Raising a lower bound a few operators at a time: 5 electrons in 4 orbitals of CuNH₂⁻ with its N–H4 bond stretched to 1.55 Å

CuNH₂⁻, with its N–H4 bond stretched from 1.02 to 1.55 Å. We keep 5 electrons in 4 atom-centred combinations of ROHF/def2-SVP orbitals of the doublet, and freeze the other 34. They are 1 = sp(N), 2 = p(N→H4), 3 = s(H4), 4 = s(Cu).

Let a_p and b_p remove an up and a down electron from orbital p, and E_pq = a_p†a_q + b_p†b_q. Then H = Σ h_pq E_pq + ½ Σ (pq|rs) (E_pq E_rs − δ_qr E_ps) is defined by these rounded integrals, with h_pq = h_qp and (pq|rs) = (qp|rs) = (rs|pq). Any others are set to zero. That can drop small repulsion integrals, apart from their mean field, which we add to h. With that and the rounding, this H is only a model of the active space. Energies are in millihartree.
h11 = −2089, h22 = −1867, h33 = −1317, h44 = −773, h12 = −126, h13 = −96, h14 = −341, h23 = −135, h24 = −9, h34 = −14
(11|11) = 680, (11|22) = 600, (11|33) = 284, (11|44) = 212, (22|22) = 766, (22|33) = 367, (22|44) = 187, (33|33) = 659, (33|44) = 142, (44|44) = 228
(12|12) = 80, (13|13) = 3, (14|14) = 20, (23|23) = 10, (24|24) = 3
(11|12) = −16, (11|13) = 20, (11|14) = 94, (11|23) = −27, (11|34) = −3, (22|12) = 46, (22|13) = 18, (22|14) = 80, (22|23) = −24, (22|24) = 13, (22|34) = −4, (33|12) = 44, (33|13) = −3, (33|14) = 31, (33|23) = −4, (33|24) = 11, (33|34) = −7, (44|12) = −8, (44|13) = 3, (44|23) = −2, (44|34) = −4
(12|13) = −6, (12|14) = −2, (12|23) = 8, (12|24) = 15, (13|14) = 3, (14|23) = −4

E₀ is the lowest energy of this finite-basis H for 5 electrons with total spin 1/2. ⟨H⟩ is linear in the moments γ_pq = ⟨E_pq⟩ and Γ(pq|rs) = ⟨E_pq E_rs⟩ − δ_qr γ_ps, the spin-free one- and two-electron reduced density matrices (RDMs). As H is real, we can take the state to be real, with γ_pq = γ_qp and Γ(pq|rs) = Γ(rs|pq) = Γ(qp|sr). Minimizing ⟨H⟩ over all values of the moments that meet a chosen set of necessary conditions is a semidefinite program, and gives a lower bound (the variational 2-RDM method, or bootstrap).

Our operators are the excitations E_pq, the triplet excitations M_pq = √6 b_p†a_q, the singlet pairs S_pq = b_q a_p + b_p a_q, the triplet pairs T_pq = √6 a_q a_p, the hole pairs S† and T†, and c_p = √2 a_p and c†. The square roots only clear fractions. Averaging a state over all directions of its spin leaves γ and Γ unchanged, so we always do so, for trial states too. Then γ and Γ determine the averages of our operators' products. Normal ordering gives
⟨E_pq†E_rs⟩ = δ_pr γ_qs + Γ(qp|rs)
⟨M_pq†M_rs⟩ = 3δ_pr γ_qs − Γ(qp|rs) − 2Γ(qs|rp)

The N-representability conditions that we impose are:
- Sum rules, two for the number of electrons and one for the total spin: Σ γ_pp = 5, Σ_r Γ(pq|rr) = 4γ_pq and Σ Γ(pq|qp) = −4.
- Box bounds: 0 ≤ γ_pp ≤ 2, 0 ≤ Γ(pp|qq) ≤ 4, and any other γ is within ±1 and Γ within ±2.
- ⟨A†A⟩ ≥ 0 for each single operator A above.
- The square O†O has ⟨O†O⟩ ≥ 0 for every real combination O of the operators in a chosen basis, so that their moment matrix ⟨A†B⟩ is positive semidefinite. It has a block for each type of operator, and the constant 1 counts as type E. Complete blocks give the P (S, T), Q (S†, T†) and G (E, M) conditions.

This H is small enough to diagonalize, so we do that first. To make a trial state, we take the main kets of the exact lowest state, and optimize and round their amplitudes. This trial state, which we don't normalize, gives an upper bound. In its kets, pq creates the singlet pair a_p†b_q† + a_q†b_p†, pp creates a_p†b_p†, and a lone p creates a_p†.
ψ = 100|11 23 4⟩ + 77|11 33 4⟩ + 58|11 22 4⟩ − 37|23 44 1⟩ − 24|22 44 1⟩ − 24|33 44 1⟩ − 11|11 33 2⟩ + 9|11 22 3⟩ + 9|11 44 3⟩ + 6|11 44 2⟩ + 6|14 22 3⟩ − 6|22 33 4⟩ + 5|24 33 1⟩ − 3|11 24 3⟩ + 2|22 44 3⟩
Its energy is U ≈ −4984.068, and its correlation energy, counted from the determinant of its most occupied natural orbitals, is 37. The orbitals hold 1.88, 0.93, 1.08 and 1.11 electrons. By the gap we mean U minus the lower bound, and by a gain or loss a rise or fall of the lower bound. We also solve with complete blocks beforehand, and use that bound and E₀ to judge our progress and decide when to stop.

We start with these operators in the basis:
Complete blocks: S, S†, T, T†
The bound is then −4992.56.

At each step we look for single operators or small groups that would rule out the current minimizer, and shortlist them, mainly by cheap estimates that use ψ. We try each candidate by solving again, and keep the one that raises the bound most per operator. Those that we show or work through are picked afterwards: the winner, and a sample that favours large gains and violations. Choices are made before rounding, and ties or very near ties are broken arbitrarily. Gains, losses and computed bounds follow from the rounded gaps, so a very small gain or loss shows as zero. Moments, matrix entries, weights and other diagnostics are each rounded from unrounded values, so they can disagree in the last digits, or show as zero when small. Numbers are computed in floating point unless they are called proved. Proved bounds are rounded outwards, and the windows between them come from the printed numbers, as do percentages. By the minimizer we mean the optimal moments, taken near their analytic centre if they aren't unique.

The dual solution is a certificate: it writes ⟨H⟩ as the bound plus nonnegative terms, such as weighted squares. A term's slack is its value in ψ, so the slacks add up to the gap and show where the bound, or ψ, falls short. In a tight certificate, an operator's square can therefore have a large weight only if the operator nearly annihilates ψ. A certificate's split into squares isn't unique, so squares that we quote in different places can come from different splits.

Step 1. The gap is 8.49. We try 19 candidates, and show 4.
Slack in each block or other part of the certificate, leaving out any that rounds to zero: S 2.5, S† 1.8, T 0.2, T† 4.0.
Gains from some candidates: E11, E23, E32 and E33 → 0.68; M23 and M33 → 0.04; M31, M32, M33 and M34 → 0.62; M32 and M33 → 0.08.
A larger group can help where its members can't. So when progress is slow, we may also add many of a block's operators at once, and repeatedly drop those that the certificate needs least. Of the groups along the way that are small enough for one step (never over 14) and keep over 15% of the gain that the pruning starts with, we take the one that gains most per operator. Blocks that are hardly violated or lack fewer than four operators are left out. A dash means that the operators added gain too little to be worth pruning, or that pruning left no such group.
block | lowest eigenvalue if complete | missing operators | gain from all | group left by pruning | its gain | per operator
E | −0.12 | 17 | 6.79 | E22, E23, E32, E33, E44 | 3.93 | 0.79
M | −0.074 | 16 | 2.06 | M12, M31, M32, M33, M34, M42, M43 | 1.63 | 0.23
We keep E22, E23, E32, E33 and E44.

If a square averages to −v at the minimizer, forcing it up to zero should raise the bound by about kv²/2, where k is its stiffness. A new operator often gains more than that, since it allows other squares too. One extra solve gives the stiffness of every square: 1/k = gᵀ(∇²Φ)⁻¹g, where g is the gradient of that average with respect to the independent moments, and Φ = −μ Σ log det is the interior-point solver's barrier, summed over the blocks and scalar inequalities, at the central path's point with μ = gap/200.

Step 2. The gap is 4.56. We try 16 candidates, and show 8.
Slack by part: E 0.82, S 1.45, S† 1.14, T 0.25, T† 0.90.
(a) The minimizer has Γ(14|22) = 0.35 (0.31 in ψ; coefficient 160 in ⟨H⟩, counting every term with this moment) and Γ(22|44) = 1.07 (1.03 in ψ). For A = E14, B = E22, C = E44 and D = E32,
⟨A†A⟩ = γ44 + Γ(14|41) = 0.1406
⟨A†B⟩ = Γ(14|22) = 0.3496, ⟨B†B⟩ = γ22 + Γ(22|22) = 1.1688
⟨A†C⟩ = Γ(14|44) = 0.3241, ⟨B†C⟩ = Γ(22|44) = 1.0737, ⟨C†C⟩ = γ44 + Γ(44|44) = 1.405
⟨A†D⟩ = Γ(14|23) = 0.2585, ⟨B†D⟩ = Γ(22|23) = 0.3921, ⟨C†D⟩ = Γ(23|44) = 1.006, ⟨D†D⟩ = γ22 + Γ(23|32) = 1.595
So O = A − 0.6B + 0.43C − 0.3D has ⟨O†O⟩ = −0.0036, against 0.020 in ψ.
Adding E14 would give the enlarged matrix the lowest eigenvalue −0.016, whose eigenvector's square has stiffness 11000, which suggests a gain of 1.4. It gains 1.33.
(b) The minimizer has Γ(13|31) = −1.053 (−1.018 in ψ; coefficient 3 in ⟨H⟩), Γ(12|31) = −0.829 (−0.855 in ψ; coefficient −12 in ⟨H⟩), γ22 = 0.929, γ23 = 0.893, γ33 = 1.076 and Γ(12|21) = −0.833. For O = E13 − 0.6 E12,
⟨O†O⟩ = [γ33 + Γ(13|31)] + 0.36[γ22 + Γ(12|21)] − 1.2[γ23 + Γ(12|31)] = 0.0230 + 0.0346 − 0.0768 = −0.0192, against 0.019 in ψ.
Adding E12 and E13 would give eigenvalue −0.020 and stiffness 1600, so we expect 0.32. They gain 0.55, and separately they gain 0.38 and 0.10.
Gains from other candidates: E11 → 0.49; E11 and E14 → 1.56; E12 → 0.38; E21 → 0.41; E24 → 0.09; E31 → 0.28.
We keep E14, which moves an electron from s(Cu) to sp(N).

Step 3. The gap is 3.23. We try 20 candidates.
Slack by part: E 0.49, S 1.12, S† 0.88, T 0.35, T† 0.39.
Terms with most slack, taking at most one from each block: the square of S23 − 0.77 S22 − 0.75 S33 + 0.29 S13 + … with weight 43 has 0.8; the square of E22 + 0.56 E32 − 0.51 E33 − 0.48 E14 + … with weight 83 has 0.5; the square of S11† + 0.43 S12† − 0.41 S13† + 0.3 S14† + … with weight 60 has 0.44.
As a check, we then solve for each operator not yet in block E, with these gains: the constant → 0.23; E11 → 0.23; E12 → 0.20; E13 → 0.04; E21 → 0.32; E24 → 0.00; E31 → 0.19; E34 → 0.01; E41 → 0.09; E42 → 0.24; E43 → 0.12.
The best of these is also the best of our candidates. We keep E21, which moves an electron from sp(N) to p(N→H4). The new certificate has E21 in the square of E22 + 0.58 E32 − 0.57 E33 − 0.44 E23 − 0.05 E21 + …, with weight 97, and its cross terms with E21 supply 4.6 of the coefficient 16 of Γ(12|23) in ⟨H⟩.

Step 4. The gap is 2.905. We try 19 candidates, and show 9.
The minimizer has Γ(34|43) = −0.74 (−0.62 in ψ; coefficient 0 in ⟨H⟩) and Γ(12|34) = −0.173 (−0.153 in ψ; coefficient 0 in ⟨H⟩). For A = E12, B = E43 and C = E44,
⟨A†A⟩ = γ22 + Γ(12|21) = 0.081
⟨A†B⟩ = Γ(12|34) = −0.173, ⟨B†B⟩ = γ33 + Γ(34|43) = 0.342
⟨A†C⟩ = Γ(12|44) = 0.083, ⟨B†C⟩ = γ34 + Γ(34|44) = 0.00, ⟨C†C⟩ = γ44 + Γ(44|44) = 1.37
So O = A + 0.5B − 0.1C has ⟨O†O⟩ = −0.0094, against 0.029 in ψ.
Adding E12 and E43 would give eigenvalue −0.014 and stiffness 1000, so we expect 0.10. They gain 0.228, and separately they gain 0.127 and 0.096.
Other candidates:
add | lowest eigenvector of the enlarged matrix | eigenvalue −v | eigenvector's square in ψ | k | kv²/2 | gain
E11 | 0.6 E22 − 0.5 E33 − 0.4 E14 + 0.1 E11 + … | −0.0014 | 0.0011 | 62000 | 0.061 | 0.139
E12 | 0.7 E22 + 0.4 E32 − 0.3 E14 + 0.1 E12 + … | −0.0013 | 0.0018 | 84000 | 0.071 | 0.127
E12, E13 | 0.8 E13 − 0.6 E12 + 0.1 E44 − 0.09 E33 + … | −0.017 | 0.011 | 1100 | 0.16 | 0.277
E12, E13, E41 | 0.7 E13 − 0.6 E12 + 0.3 E44 − 0.2 E33 + … | −0.020 | 0.0095 | 1300 | 0.26 | 0.471
E13 | 0.7 E22 + 0.4 E32 − 0.4 E33 + 0.2 E13 + … | −0.0010 | 0.0022 | 39000 | 0.020 | 0.059
E41 | 0.7 E22 − 0.4 E33 + 0.4 E32 − 0.05 E41 + … | −0.00051 | 0.0012 | 180000 | 0.023 | 0.054
E42 | 0.7 E22 + 0.4 E32 − 0.4 E33 − 0.06 E42 + … | −0.0020 | 0.0018 | 55000 | 0.11 | 0.211
M22, M23, M24 | 0.8 M23 − 0.6 M22 − 0.1 M24 | −0.0038 | 0.0057 | 3100 | 0.022 | 0.032
We keep E42, which moves an electron from p(N→H4) to s(Cu).

Step 5. The gap is 2.694. We try 19 candidates, and show 9.
(a) The minimizer has Γ(12|31) = −0.843 (−0.855 in ψ; coefficient −12 in ⟨H⟩) and Γ(13|31) = −1.034 (−1.018 in ψ; coefficient 3 in ⟨H⟩). For A = E13, B = E12 and C = E21,
⟨A†A⟩ = γ33 + Γ(13|31) = 0.045
⟨A†B⟩ = γ23 + Γ(12|31) = 0.0588, ⟨B†B⟩ = γ22 + Γ(12|21) = 0.074
⟨A†C⟩ = Γ(12|13) = 0.065, ⟨B†C⟩ = Γ(12|12) = −0.048, ⟨C†C⟩ = γ11 + Γ(12|21) = 1.02
So O = A − 0.8B − 0.1C has ⟨O†O⟩ = −0.012, against 0.014 in ψ.
Adding E12 and E13 would give eigenvalue −0.013 and stiffness 1300, so we expect 0.11. They gain 0.246, and separately they gain 0.031 and 0.056.
(b) The minimizer has Γ(12|31) = −0.843 (−0.855 in ψ; coefficient −12 in ⟨H⟩) and Γ(13|31) = −1.034 (−1.018 in ψ; coefficient 3 in ⟨H⟩). For A = E13, B = E12, C = E21 and D = E41,
⟨A†A⟩ = γ33 + Γ(13|31) = 0.0451
⟨A†B⟩ = γ23 + Γ(12|31) = 0.0588, ⟨B†B⟩ = γ22 + Γ(12|21) = 0.074
⟨A†C⟩ = Γ(12|13) = 0.065, ⟨B†C⟩ = Γ(12|12) = −0.048, ⟨C†C⟩ = γ11 + Γ(12|21) = 1.02
⟨A†D⟩ = Γ(13|14) = 0.00, ⟨B†D⟩ = Γ(12|14) = 0.00, ⟨C†D⟩ = Γ(12|41) = 0.13, ⟨D†D⟩ = γ11 + Γ(14|41) = 0.89
So O = A − 0.8B − 0.1C + 0.02D has ⟨O†O⟩ = −0.012, against 0.014 in ψ.
Adding E12, E13 and E41 would give eigenvalue −0.018 and stiffness 1600, so we expect 0.26. They gain 0.438, and separately they gain 0.031, 0.056 and 0.001.
Gains from other candidates: E12 → 0.031; E12, E13 and E43 → 0.421; E12 and E43 → 0.121; E13 → 0.056; E24 → 0.052; E43 → 0.066; M22, M23 and M24 → 0.081.
We keep E12, E13 and E41.

Step 6. The gap is 2.256. We try 11 candidates, and show 7.
Slack by part: E 0.37, S 0.52, S† 0.80, T 0.30, T† 0.27.
Terms with most slack: the square of S23 − 0.81 S33 − 0.67 S22 + 0.26 S44 + … with weight 28 has 0.38; the square of S11† + 0.58 S33† + 0.36 S24† − 0.33 S14† + … with weight 15 has 0.37; the square of T23 − 0.14 T24 − 0.12 T13 + 0.09 T12 + … with weight 34 has 0.30.
The minimizer has γ24 = −0.127 (−0.104 in ψ; coefficient −18 in ⟨H⟩) and Γ(22|33) = 0.709 (0.705 in ψ). For A = M23, B = M22 and C = M24,
⟨A†A⟩ = 3γ33 − 2Γ(22|33) − Γ(23|32) = 1.1556
⟨A†B⟩ = 3γ23 − 3Γ(22|23) = 1.5228, ⟨B†B⟩ = 3γ22 − 3Γ(22|22) = 2.064
⟨A†C⟩ = 3γ34 − 2Γ(22|34) − Γ(23|42) = 0.097, ⟨B†C⟩ = 3γ24 − 3Γ(22|24) = −0.209, ⟨C†C⟩ = 3γ44 − 2Γ(22|44) − Γ(24|42) = 1.64
So O = A − 0.75B − 0.15C has ⟨O†O⟩ = −0.0068, against 0.0076 in ψ.
Adding M22, M23 and M24 would give eigenvalue −0.0046 and stiffness 4100, so we expect 0.043. They gain 0.044.
Other candidates:
add | eigenvector | −v | in ψ | k | kv²/2 | gain
1 | 0.5 E12 − 0.4 E44 + 0.4 E22 + 0.4 + … | −0.00036 | 0.0018 | 610000 | 0.040 | 0.046
E24 | 0.6 E44 − 0.6 E12 − 0.4 E22 − 0.1 E24 + … | −0.0033 | 0.0024 | 29000 | 0.16 | 0.134
E24, E31, E34 | 0.6 E12 − 0.4 E44 + 0.4 E22 + 0.3 E34 + … | −0.0061 | 0.011 | 6300 | 0.12 | 0.339
E31 | 0.8 E12 − 0.3 E44 + 0.2 E42 − 0.2 E31 + … | −0.0035 | 0.0032 | 48000 | 0.29 | 0.250
E34 | 0.6 E12 − 0.6 E44 + 0.3 E33 − 0.1 E34 + … | −0.0035 | 0.0024 | 21000 | 0.13 | 0.131
E43 | 0.7 E13 + 0.5 E43 − 0.4 E12 − 0.3 E42 + … | −0.0055 | 0.0062 | 3700 | 0.056 | 0.139
We keep E31, which moves an electron from sp(N) to s(H4). The operator E31 + 0.9 E21 puts an electron into the bonding combination of s(H4) and p(N→H4), φ3 + 0.9φ2 (where φ_p is orbital p), which already holds 1.92 electrons. So its square averages to only 0.15 in ψ, against 0.86 for E31 alone. The new certificate has E31 in the square of E12 − 0.33 E44 + 0.27 E42 − 0.16 E31 + 0.14 E33 + …, with weight 81, and its cross terms with E31 supply −3.8 of the coefficient −6 of Γ(13|33) in ⟨H⟩.

Step 7. The gap is 2.006. We try 9 candidates, and show 6.
add | eigenvector | −v | in ψ | k | kv²/2 | gain
1 | 0.5 E33 − 0.4 E22 − 0.3 E32 − 0.5 + … | −0.00042 | 0.00059 | 590000 | 0.052 | 0.073
E11 | 0.5 E33 − 0.5 E22 − 0.4 E32 − 0.2 E11 + … | −0.00064 | 0.00082 | 170000 | 0.035 | 0.073
E24 | 0.6 E12 − 0.6 E44 + 0.4 E22 + 0.09 E24 + … | −0.0016 | 0.0013 | 29000 | 0.037 | 0.062
E34 | 0.6 E12 − 0.6 E44 + 0.4 E33 − 0.1 E34 + … | −0.0013 | 0.0013 | 23000 | 0.019 | 0.032
E43 | 0.7 E13 + 0.5 E43 − 0.3 E42 − 0.2 E12 + … | −0.0040 | 0.0069 | 4200 | 0.034 | 0.037
M22, M23, M24 | 0.8 M23 − 0.6 M22 − 0.1 M24 | −0.0030 | 0.0050 | 3900 | 0.018 | 0.020
We keep the constant.

Step 8. The gap is 1.933. We try 6 candidates, and show 5.
Gains from some candidates: E24 → 0.053; E43 → 0.042; M14, M22, M23 and M24 → 0.217; M14, M23, M33 and M44 → 0.030; M22, M23 and M24 → 0.041.
We again try pruning whole blocks.
block | lowest eigenvalue if complete | missing operators | gain from all | group left by pruning | its gain | per operator
E | −0.0043 | 4 | 0.231 | E24, E43 | 0.209 | 0.105
M | −0.029 | 16 | 0.965 | M12, M13, M14, M21, M32, M33, M34, M42, M43 | 0.836 | 0.093
We keep E24 and E43.

Step 9. The gap is 1.724. We try 3 candidates.
Gains from some candidates: E34 → 0.022; M14, M23, M33 and M44 → 0.073; M21, M32, M33 and M34 → 0.154.
We again try pruning whole blocks.
block | lowest eigenvalue if complete | missing operators | gain from all | group left by pruning | its gain | per operator
M | −0.026 | 16 | 1.016 | M12, M13, M14, M21, M22, M32, M42, M43 | 0.628 | 0.079
We keep M12, M13, M14, M21, M22, M32, M42 and M43.

Step 10. The gap is 1.096. We try 15 candidates, and show 10.
Terms with most slack: the square of E12 + 0.83 E33 − 0.75 E44 − 0.59 + … with weight 45 has 0.18; the square of T23 − 0.12 T13 − 0.12 T24 + 0.09 T12 + … with weight 21 has 0.17; the square of S23 − 0.82 S22 − 0.7 S33 − 0.06 S11 + … with weight 22 has 0.16.
The minimizer has Γ(22|33) = 0.709 (0.705 in ψ) and γ34 = 0.035 (0.025 in ψ; coefficient −28 in ⟨H⟩). For A = M23, B = M22, C = M24 and D = M14,
⟨A†A⟩ = 3γ33 − 2Γ(22|33) − Γ(23|32) = 1.1499
⟨A†B⟩ = 3γ23 − 3Γ(22|23) = 1.5218, ⟨B†B⟩ = 3γ22 − 3Γ(22|22) = 2.061
⟨A†C⟩ = 3γ34 − 2Γ(22|34) − Γ(23|42) = 0.099, ⟨B†C⟩ = 3γ24 − 3Γ(22|24) = −0.195, ⟨C†C⟩ = 3γ44 − 2Γ(22|44) − Γ(24|42) = 1.72
⟨A†D⟩ = −2Γ(12|34) − Γ(14|32) = −0.038, ⟨B†D⟩ = −2Γ(12|24) − Γ(14|22) = 0.003, ⟨C†D⟩ = −2Γ(12|44) − Γ(14|42) = −0.02, ⟨D†D⟩ = 3γ44 − 2Γ(11|44) − Γ(14|41) = 0.35
So O = A − 0.75B − 0.14C + 0.1D has ⟨O†O⟩ = −0.012, against 0.0082 in ψ.
Adding M23 and M24 would give eigenvalue −0.012 and stiffness 970, so we expect 0.070. They gain 0.116, and separately they gain 0.027 and 0.059.
Gains from other candidates: E34 → 0.058; M23 → 0.027; M23, M24 and M33 → 0.190; M23, M24 and M44 → 0.165; M24 → 0.059; M24 and M33 → 0.172; M33 and M34 → 0.238; M34 → 0.107; M44 → 0.057.
We keep M33 and M34. To see why M32 and M33 go together, note that M32|11 22 4⟩ = M33|11 23 4⟩. These kets have amplitudes 58 and 100 in ψ, so they cancel in M32 − 0.58 M33. Its square averages to 0.021 in ψ, against 0.71 for M32 alone. The new certificate has M33 in the square of M32 + 0.8 M13 − 0.51 M33 + 0.39 M43 + …, with weight 27, and its cross terms with M33 supply −84 of the coefficient −270 of γ23 in ⟨H⟩.

With 25 operators added, the bound is −4984.926 and the gap is 0.858. We stop here, because little is left to gain in this way.

To judge what completing one block would gain, we can add up kv²/2 over the negative eigenvectors that it would have at the last minimizer:
block | lowest eigenvalue | Σ kv²/2 | gain
E | −0.0017 | 0.009 | 0.038
M | −0.0049 | 0.069 | 0.150
Completing every block, which gives all of P, Q and G, would leave a gap of 0.652. Adding the T1 and T2 conditions as well, ⟨O†O + OO†⟩ ≥ 0 for every cubic O, would leave 0.113.

To see which of the first 9 choices still matter, we take each out of the final basis in turn:
operators | gain when added | loss if removed now
E22, E23, E32, E33, E44 | 3.93 | 5.67
E14 | 1.33 | 0.402
E21 | 0.32 | 0.090
E42 | 0.211 | 0.076
E12, E13, E41 | 0.438 | 0.494
E31 | 0.250 | 0.103
1 | 0.073 | 0.155
E24, E43 | 0.209 | 0.235
M12, M13, M14, M21, M22, M32, M42, M43 | 0.628 | 0.866

Call an orbital full if it holds over 1.5 electrons in ψ, empty if under 0.5, and otherwise half-full. This is what the bound loses when a whole class of operators is taken out of the basis, leaving aside the constant and any linear operators:
block | takes electrons from | puts them into | operators | loss
E | half-full | full | 3 | 0.719
E | full | half-full | 3 | 0.365
E | half-full | half-full | 8 | 5.79
M | half-full | full | 3 | 0.550
M | full | half-full | 1 | 0.608
M | half-full | half-full | 6 | 0.866
S | full, full | – | 1 | 0.242
S | full, half-full | – | 3 | 0.228
S | half-full, half-full | – | 6 | 0.416
S† | – | full, full | 1 | 3.11
S† | – | full, half-full | 3 | 2.40
S† | – | half-full, half-full | 6 | 5.25
T | full, half-full | – | 3 | 0.000
T | half-full, half-full | – | 3 | 0.000
T† | – | full, half-full | 3 | 0.616
T† | – | half-full, half-full | 3 | 0.598

The sum-of-squares certificate for the conditions that we chose, rounded to rational numbers and verified in exact arithmetic, proves E₀ ≥ −4984.926. These are some of its main squares:
weight | operator | slack
115 | S12† − 0.47 S13† + 0.39 S33† + 0.38 S24† + … | 0.03
111 | E33 − 0.5 E32 + 0.43 E23 − 0.93 + … | 0.10
61 | M13 − 0.45 M12 + 0.39 M43 + 0.36 M32 + … | 0.13
47 | E12 + 0.87 E22 − 0.78 E44 + 0.36 E32 + … | 0.12
37 | S23 − 0.9 S33 − 0.56 S22 + 0.08 S13 + … | 0.12
27 | M32 + 0.65 M12 − 0.37 M33 + 0.22 M22 + … | 0.10
The operator S12† + 0.4 S24† puts an electron into the combination of orbitals φ1 + 0.4φ4, which already holds 1.99 electrons. So its square averages to only 0.0052 in ψ, against 0.057 for S12† alone.
The operator E33 − 1.1 E32 takes an electron from the antibonding combination of s(H4) and p(N→H4), φ3 − 1.1φ2, which holds only 0.09 electrons. So its square averages to only 0.28 in ψ, against 1.5 for E33 alone.
The operator M13 + 0.4 M43 puts an electron into the combination of orbitals φ1 + 0.4φ4, which already holds 1.99 electrons. So its square averages to only 0.018 in ψ, against 0.18 for M13 alone.

With the trial state, we have proved −4984.926 ≤ E₀ ≤ −4984.067, a window of 0.859, or 2.3% of ψ's correlation energy. Our earlier diagonalization gave E₀ ≈ −4984.179, so the lower bound is off by 0.747 and the upper by 0.112.